Ground-state phase diagram of the Ising model on the square lattice

The infinite square lattice consists of the integer points (x, y), with metric R² = x² + y². Each site has a spin σ = ±1, and H = Σ J σᵢσⱼ, counting each pair once, with couplings labelled by symmetry class.

class | R² | example | pairs per site
1 | 1 | (0,0) to (1,0) | 2
4 | 5 | (0,0) to (2,1) | 4
5 | 8 | (0,0) to (2,2) | 2

Bound the ground-state energy per site, E₀, for all real J₁, J₄ and J₅.

With spatial averages C = ⟨σᵢσⱼ⟩, the energy per site is E = 2J₁C₁ + 4J₄C₄ + 2J₅C₅. An inequality that holds in every state of a small cluster can be averaged over all the cluster's symmetry images. That makes it a linear constraint on these moments in any configuration, periodic or not. Below, a, b, c, … are the values on a cluster's sites, in order, and brackets give the classes of their pairs.

On the triangle a (0,0), b (1,0), c (2,2) [ab in class 1; bc in 4; ac in 5], ⟨(a−b+c)²⟩ = 3 − 2C₁ − 2C₄ + 2C₅ ≥ 1, as the sum is odd, so L₁ = 1 − C₁ − C₄ + C₅ ≥ 0.
On the sites of L₁, (b+c−a)² ≥ 1 gives L₂ = 1 − C₁ + C₄ − C₅ ≥ 0.
On the sites of L₁, (a+b−c)² ≥ 1 gives L₃ = 1 + C₁ − C₄ − C₅ ≥ 0.
On the sites of L₁, (a+b+c)² ≥ 1 gives L₄ = 1 + C₁ + C₄ + C₅ ≥ 0.
On the 5-site cluster a (0,0), b (1,0), c (0,1), d (1,1), e (2,2), add these lines, whose means follow the arrows:
  −2(ab + ac) − 3(bd + cd) → −10C₁
  3(be + ce) → 6C₄
  −2ae → −2C₅
  2(ad + bc) − 4de → 0, in a further class 2, with R² = 2
Over 2⁵ states the least sum is −6, so L₅ = 3 − 5C₁ + 3C₄ − C₅ ≥ 0.
On (0,0), (3,1), (1,2) [ac, bc in 4; ab in a further class 7, with R² = 10], (a+b+c)² ≥ 1 gives 1 + 2C₄ + C₇ ≥ 0. On a (1,0), b (2,0), c (−1,1), d (0,1), e (0,2) [ab, cd, de in 1; ad, ce in 2; ac, ae, bd in 4; be in 5; bc in 7], ⟨(a−b+c−d+e)²⟩ = 5 − 6C₁ + 6C₄ − 2C₅ − 2C₇ ≥ 1, so 2 − 3C₁ + 3C₄ − C₅ − C₇ ≥ 0. Adding these two cancels C₇ and leaves L₆ = 3 − 3C₁ + 5C₄ − C₅ ≥ 0.
On (0,0), (3,1), (1,2) [ac, bc in 4; ab in 7], (a+b−c)² ≥ 1 gives 1 − 2C₄ + C₇ ≥ 0. On a (1,0), b (2,0), c (−1,1), d (0,1), e (0,2) [ab, cd, de in 1; ad, ce in 2; ac, ae, bd in 4; be in 5; bc in 7], ⟨(c+d+e−a−b)²⟩ = 5 + 6C₁ − 6C₄ − 2C₅ − 2C₇ ≥ 1, so 2 + 3C₁ − 3C₄ − C₅ − C₇ ≥ 0. Adding these two cancels C₇ and leaves L₇ = 3 + 3C₁ − 5C₄ − C₅ ≥ 0.
On the sites of L₅, add:
  3(bd + cd) + 2(ab + ac) → 10C₁
  −3(be + ce) → −6C₄
  −2ae → −2C₅
  2(ad + bc) − 4de → 0, in class 2
Over 2⁵ states the least sum is −6, so L₈ = 3 + 5C₁ − 3C₄ − C₅ ≥ 0.

These enclose a polytope with 6 vertices. As E is linear, its least value at a vertex bounds E₀ from below.

vertex | k with Lₖ = 0 | C₁ | C₄ | C₅ | E
I | 1, 2, 3, 5, 7 | 1 | 1 | 1 | 2J₁ + 4J₄ + 2J₅
II | 2, 3, 4, 6, 8 | −1 | −1 | 1 | 2J₅ − 2J₁ − 4J₄
III | 3, 7, 8 | −1/3 | 1/3 | 1/3 | (4J₄ + 2J₅ − 2J₁)/3
IV | 1, 4, 5, 6 | 1/2 | −1/2 | −1 | J₁ − 2J₄ − 2J₅
V | 1, 4, 7, 8 | −1/2 | 1/2 | −1 | 2J₄ − J₁ − 2J₅
VI | 2, 5, 6 | 1/3 | −1/3 | 1/3 | (2J₁ − 4J₄ + 2J₅)/3

Periodic structures realize these:
I: σ = +1 everywhere.
II: σ = −1 only where x + y ≡ 0 mod 2 (2-site √2×√2 cell).
III: σ = −1 only where x − y ≡ 0 mod 3 (3-site cell).
IV: σ = −1 only where y ≡ 0, 1 mod 4 (4-site cell).
V: σ = −1 only where 2x + y ≡ 0, 1 mod 4 (4-site cell).
VI: σ = −1 only where x − y ≡ 0, 1, 2 mod 6 (6-site cell).

As all 6 are realized, the bound is always exact. A realized vertex is a ground state wherever no adjacent vertex (in brackets) is lower:
I: J₁ + 2J₄ ≤ 0 (II), 2J₁ + 2J₄ + J₅ ≤ 0 (III), J₁ + 6J₄ + 4J₅ ≤ 0 (IV), 3J₁ + 2J₄ + 4J₅ ≤ 0 (V), J₁ + 4J₄ + J₅ ≤ 0 (VI).
II: J₁ + 2J₄ ≥ 0 (I), J₁ + 4J₄ ≥ J₅ (III), 3J₁ + 2J₄ ≥ 4J₅ (IV), J₁ + 6J₄ ≥ 4J₅ (V), 2J₁ + 2J₄ ≥ J₅ (VI).
III: 2J₁ + 2J₄ + J₅ ≥ 0 (I), J₅ ≥ J₁ + 4J₄ (II), 2J₄ ≥ J₁ + 8J₅ (V).
IV: J₁ + 6J₄ + 4J₅ ≥ 0 (I), 4J₅ ≥ 3J₁ + 2J₄ (II), 2J₄ ≥ J₁ (V), 2J₄ + 8J₅ ≥ J₁ (VI).
V: 3J₁ + 2J₄ + 4J₅ ≥ 0 (I), 4J₅ ≥ J₁ + 6J₄ (II), J₁ + 8J₅ ≥ 2J₄ (III), J₁ ≥ 2J₄ (IV).
VI: J₁ + 4J₄ + J₅ ≥ 0 (I), J₅ ≥ 2J₁ + 2J₄ (II), J₁ ≥ 2J₄ + 8J₅ (IV).

The last table starts from the box in which each moment has its own range, and admits the Lₖ by cluster size. It counts the region's vertices and those that a structure realizes. The searches whose results were kept took 0.5 s.

inequalities | vertices | realized | relative volume
none | 8 | 2 | 4.50
up to 3 sites | 4 | 2 | 1.50
up to 5 sites | 6 | 6 | 1.00